Spectral gap of a quantum graph with 14 vertices and 21 wires

The wires are AB, GK, GL, JL, JM of length 1; AC, BF, BM, CH, EK, HI, HM, IL of length 2; AD, CE, DF, DN, EG, FH, IJ, IK of length 3. The Hamiltonian is −d²/dx², with ψ continuous and outgoing slopes that add up to zero at each vertex, so λ₁ = 0. Bound the gap λ₂. How far does it rise when two vertices are merged?

Bounds are rounded outwards (lower ones down, upper ones up). Percentages and ratios come from the printed bounds.

Cutting DN disconnects the graph, so rearrangement compares it only with an interval of the same length 45 (Nicaise): λ₂ ≥ π²/2025 ≥ 0.00487.

From above, take ψ linear on each wire, with A = 3, B = 2, C = 0, D = 8, E = −4, F = 4, G = −5, H = −1, I = −4, J = −3, K = −5, L = −4, M = −1, N = 11.

wire | ℓ | ∫ψ′² | ∫ψ | ∫ψ²
AB | 1 | 1 | 5/2 | 19/3
AC | 2 | 9/2 | 3 | 6
AD | 3 | 25/3 | 33/2 | 97
BF | 2 | 2 | 6 | 56/3
BM | 2 | 9/2 | 1 | 2
CE | 3 | 16/3 | −6 | 16
CH | 2 | 1/2 | −1 | 2/3
DF | 3 | 16/3 | 18 | 112
DN | 3 | 3 | 57/2 | 273
EG | 3 | 1/3 | −27/2 | 61
EK | 2 | 1/2 | −9 | 122/3
FH | 3 | 25/3 | 9/2 | 13
GK | 1 | 0 | −5 | 25
GL | 1 | 1 | −9/2 | 61/3
HI | 2 | 9/2 | −5 | 14
HM | 2 | 0 | −2 | 2
IJ | 3 | 1/3 | −21/2 | 37
IK | 3 | 1/3 | −27/2 | 61
IL | 2 | 0 | −8 | 32
JL | 1 | 1 | −7/2 | 37/3
JM | 1 | 4 | −2 | 13/3
all | 45 | 329/6 | −7/2 | 2563/3

With its mean removed, λ₂ ≤ (329/6)/(2563/3 − (−7/2)²/45) = 9870/153731 ≤ 0.06421.

On all such functions, ∫ψ′² − 0.06∫ψ² has the diagonal (1.713, 1.9, 1.193, 0.82, 1.007, 1.007, 2.233, 1.653, 1.467, 2.233, 1.713, 2.42, 1.9, 0.2733) and the off-diagonals −1.01 for ℓ = 1, −0.52 for ℓ = 2 and −0.3633 for ℓ = 3. Of its pivots 1.71, 1.30, 0.963, 0.681, 0.864, 0.452, 2.08, 0.731, 1.10, 2.11, 0.284, −2.60, 3.33, 0.020, one is negative, so these functions' gap exceeds 0.06. The rest of a general ψ vanishes at the vertices, adds its energy without a cross term, and costs at least π²/9. By Cauchy–Schwarz, 1/λ₂ ≤ 1/0.06 + 9/π², so λ₂ ≥ 0.05688. Dividing the wires into equal elements, the same two arguments give:

length | nodes | lower | upper | width/upper | time
1 | 38 | 0.06039 | 0.06078 | 0.64% | 3 ms
1/2 | 83 | 0.060448 | 0.060542 | 0.16% | 8 ms
1/4 | 173 | 0.060460 | 0.060485 | 0.041% | 20 ms
1/8 | 353 | 0.0604640 | 0.0604699 | 0.0098% | 90 ms

On a wire of length ℓ, a solution of energy k² is fixed by its end values, which allows an exact count. The number of levels below k² is Σ⌊kℓ/π⌋ plus the number of negative Gaussian pivots of the vertex matrix with diagonal Σ cot kℓ and off-diagonals −1/sin kℓ.

Here every kℓ is below π, so only the pivots count.

k | pivots, A to N | count
0.24589 | 6.95, 5.29, 3.89, 2.72, 3.48, 1.76, 8.42, 2.75, 4.30, 8.56, 0.820, −18.8, 12.4, 0.00010 | 1
0.2459 | 6.95, 5.29, 3.89, 2.72, 3.48, 1.76, 8.42, 2.75, 4.30, 8.56, 0.819, −18.8, 12.4, −5.4×10⁻⁵ | 2

The count alone gives 0.0604618 ≤ λ₂ ≤ 0.0604669, and its lower bound is 12 times the first one. The elements' best lower bound is sharper, so in all 0.0604640 ≤ λ₂ ≤ 0.0604669.

Merging is one constraint, so the new gap lies between λ₂ and λ₃. The same count gives λ₃ ≤ 0.1716, and is repeated for seven of the 91 pairs, starting where the trial ψ differs most.

merged | trial ψ at its vertices | new λ₂ ≥ | new λ₂ ≤ | change of midpoint
G with N | −5, 11 | 0.12725 | 0.12726 | +110%
C with N | 0, 11 | 0.085653 | 0.085654 | +42%
F with L | 4, −4 | 0.095563 | 0.095564 | +58%
A with D | 3, 8 | 0.075268 | 0.075270 | +24%
G with H | −5, −1 | 0.069741 | 0.069743 | +15%
I with M | −4, −1 | 0.065586 | 0.065588 | +8.5%
E with J | −4, −3 | 0.061552 | 0.061554 | +1.8%

Among these, the largest rise is 110%, for G with N.